Two equal rooms joined by two doors

The hard box 0 < x < 10, 0 < y < 6 has a thin hard wall at x = 5, open for 0 < y < 1 and 3 < y < 4. Bound the lowest levels of the continuum −∇².

Bounds, including those on the lowest level's shift, are rounded outwards (lower ones down, upper ones up). Gaps and the shift come from the printed numbers.

Without the wall, the first levels are 17π²/450 = 0.3729 and 61π²/900 = 0.6689399. With the doors shut, the first is 61π²/900 = 0.6689399. At energy E, the mode sin qy with q = mπ/6 has κ = √(q² − E), and with unit value at the wall and zero at both ends, its slope drops there by D = 2κ coth 5κ.

Weinstein's method lowers the levels by relaxing ψ = 0 on the wall to the single condition ∫gψ dy = 0. Take g = 2 on (1, 1.25), 2 on (1.25, 2.75), 6 on (2.75, 3), 6 on (4, 4.25) and 1 on (4.25, 6), so that G = ∫g sin qy dy = [2 cos(q) + 4 cos(11q/4) − 6 cos(3q) + 6 cos(4q) − 5 cos(17q/4) − cos(6q)]/q. At E = 0.641:

m | κ | D | G | G²/D ≤
1 | 0.6056767i | −10.654 | 6.2986 | −3.723
2 | 0.6750 | 1.353 | 0.411 | 0.125
3 | 1.3514 | 2.703 | 0.541 | 0.109
4 | 1.9353 | 3.871 | −1.531 | 0.606
5 | 2.4926 | 4.985 | −0.745 | 0.112
6 | 3.038 | 6.076 | 0.839 | 0.116
7 | 3.5767 | 7.153 | −0.532 | 0.040
8 | 4.1116 | 8.223 | −2.745 | 0.917
9 | 4.644 | 9.288 | 1.8636 | 0.374
10 | 5.174 | 10.35 | 1.298 | 0.163

The later terms add at most 1.026, for a total of at most −0.135. A negative total means that the constraint removes the one level below E, so λ₁ ≥ 0.641. From above, let ψ solve −∇²ψ = Eψ in each room. Across the doors it is piecewise linear, with 0 at the ends and 1 at 0.5 and 6 at 3.5. Its transform is F = [4 sin(q/2) − 2 sin(q) − 12 sin(3q) + 24 sin(7q/2) − 12 sin(4q)]/q². At E = 0.654:

m | κ | D | F | F²D ≤
1 | 0.616315i | −20.51 | 3.010 | −185.8
2 | 0.6653 | 1.334 | −1.222 | 2.0
3 | 1.3466 | 2.693 | −1.679 | 7.6
4 | 1.932 | 3.864 | 2.764 | 29.6
5 | 2.490 | 4.980 | 1.090 | 6.0
6 | 3.0357 | 6.071 | −2.026 | 25.0
7 | 3.575 | 7.150 | 0.944 | 6.4
8 | 4.110 | 8.220 | 2.073 | 35.4
9 | 4.6425 | 9.285 | −1.087 | 11.0
10 | 5.173 | 10.35 | −0.681 | 4.8

The later terms add at most 52.9, for a total of at most −5.1. This has the sign of ∫|∇ψ|² − Eψ², so λ₁ ≤ 0.654. With several functions of each kind the sums become matrices, whose negative eigenvalues count the levels. The first row below starts afresh, with a constant g on each piece of wall and a single hat function in each door, and later rows subdivide these, most finely near the wall's tips. Levels that the first row already fixes to within 0.05% are left out.

functions g, ψ | λ₁ | λ₃ | λ₅ | λ₁'s gap/shift | time
2, 2 | 0.622 to 0.654 | 1.424 to 1.484 | 1.64 to 1.79 | 148% | 0.1 s
10, 5 | 0.6446 to 0.6501 | 1.476 to 1.481 | 1.748 to 1.773 | 25% | 0.1 s
17, 12 | 0.6465 to 0.6479 | 1.478 to 1.480 | 1.757 to 1.763 | 6.5% | 0.1 s
34, 29 | 0.64714 to 0.64726 | 1.478 to 1.479 | 1.759 to 1.761 | 0.55% | 0.3 s

The shift of λ₁ from the shut room is 0.02167 to 0.02180, and the table divides by the first. This shift is also the splitting from the lowest odd state, since that ignores the doors.